Lower bounds from spin-reflection positivity for an open sawtooth chain of 6 triangles in the attractive Hubbard model

The 13 sites have one orbital each, and the 18 bonds are 1–2–…–7, 1–8, 2–8, 2–9, 3–9, 3–10, 4–10, 4–11, 5–11, 5–12, 6–12, 6–13 and 7–13. The Hamiltonian is H = −t Σ hᵢⱼ + U Σ nᵢ↑nᵢ↓, where hᵢⱼ = Σσ (c†ᵢσ cⱼσ + h.c.) hops along a bond. Here t = 1 and U = −8, so energies are in units of t.

E(N) is the lowest energy of this finite lattice model with N electrons. We certify E(8) and its even neighbours.

Bounds are rounded outwards (lower ones down, upper ones up), unless marked ≈. Differences and percentages come from the printed numbers.

Every multiplet of 8 electrons has a state with four of each spin. Its amplitudes form a 715×715 matrix W, indexed by the up and down occupations a and b. H acts as L(W) = TW + WT + D∘W, where T is the one-body operator for four spinless fermions, ∘ multiplies entries and D(a, b) = −8a·b. So D is minus a Gram matrix.

Replacing a Hermitian W by |W| can't raise that term and changes no other, so some lowest state has W₀ ⪰ 0 (Lieb). If W ≻ 0 and L(W) ⪰ eW, then E(8) tr(W₀W) = tr(W₀L(W)) ≥ e tr(W₀W). This matrix form of Barta's bound needs only 715×715 factorizations for 511,225 amplitudes. The one-electron levels are −3.077, −2.629, −1.970, −1.230, −0.568, −0.140, 1 (twice), 1.255, 1.320, 1.457, 1.678 and 1.905. W = 1 has L(W) = 2T − 32, so the lowest four give e ≈ 2×(−8.906) − 32 = −49.812. The best determinant found gives −35.36861 and a converged Lanczos vector −37.32920. Errors below are measured from the latter, as shares of the correlation energy between the two, 1.96059.

The matrix exp(−βT) is a number-projected BCS state, and multiplying its entries by exp(−gD), a Gutzwiller factor, keeps it positive. With tr W² = 1 and δ = 10⁻⁷ added to the diagonal, the largest e and the Rayleigh quotient bracket E(8) (a dash is below −100):

β | g = 0 | g = 0.05 | g = 0.1 | g = 0.2 | g = 0.3
0.1 | [−43.9, −34.7] | [−45.6, −33.9] | [−46.8, −33.3] | [−49, −32.6] | [−50, −32.3]
0.2 | [−39.7, −36.1] | [−42.2, −35.4] | [−44.2, −34.5] | [−47.0, −33.2] | [−49, −32.6]
0.3 | [−48, −36.36] | [−39.6, −36.2] | [−42.0, −35.4] | [−45.7, −33.8] | [−48, −32.8]
0.5 | [−98, −34.8] | [−45.1, −36.59] | [−38.9, −36.59] | [−43.5, −34.8] | [−46.6, −33.4]
1 | [–, −30.7] | [−71, −34.8] | [−44.2, −36.78] | [−41.2, −36.1] | [−44.8, −34.3]
2 | [–, −28.7] | [−87, −33.1] | [−55, −35.9] | [−47.2, −36.47] | [−46.9, −34.6]

The best lower bound here, at β = 0.5 and g = 0.1, errs by 80%, and the best upper bound, at β = 1 and g = 0.1, by 28%. Lanczos vectors grown from W = 1 needn't be positive, so δ is tuned for their lower bounds.

steps | least eigenvalue of W | δ | E(8) ≥ | error | E(8) ≤ | error
4 | 7×10⁻⁴ | 0.01 | −39.12 | 91% | −36.480 | 43%
8 | −0.01 | 0.1 | −41.94 | 235% | −37.152 | 9.0%
12 | −0.008 | 0.1 | −43.65 | 322% | −37.289 | 2.1%
16 | −0.004 | 0.03 | −43.94 | 337% | −37.3194 | 0.50%
24 | −5×10⁻⁴ | 0.003 | −41.36 | 206% | −37.32888 | 0.016%
32 | −3×10⁻⁵ | 10⁻⁴ | −39.50 | 111% | −37.32919 | 0.00051%

After 113 Lanczos steps, W's eigenvalues begin 0.480, 0.275, 0.240, 0.217 and 0.217. With δ = 10⁻¹⁰ it proves −37.32921 ≤ E(8) ≤ −37.32920, in 4.4 s. Other sectors go the same way.

N | size of W | free electrons | E(N) ≥ | E(N) ≤ | E(N) − E(N − 2)
2 | 13 | −6.154 | −9.8420 | −9.8419 | –
4 | 78 | −11.412 | −19.4584 | −19.4583 | [−9.6165, −9.6163]
6 | 286 | −15.352 | −28.6567 | −28.6566 | [−9.1984, −9.1982]
8 | 715 | −17.812 | −37.3293 | −37.3292 | [−8.6727, −8.6725]
10 | 1287 | −18.948 | −45.6022 | −45.6021 | [−8.2730, −8.2728]

So at N = 8 the next pair costs 0.3995 to 0.3999 more than the last, against 1.324 for free electrons.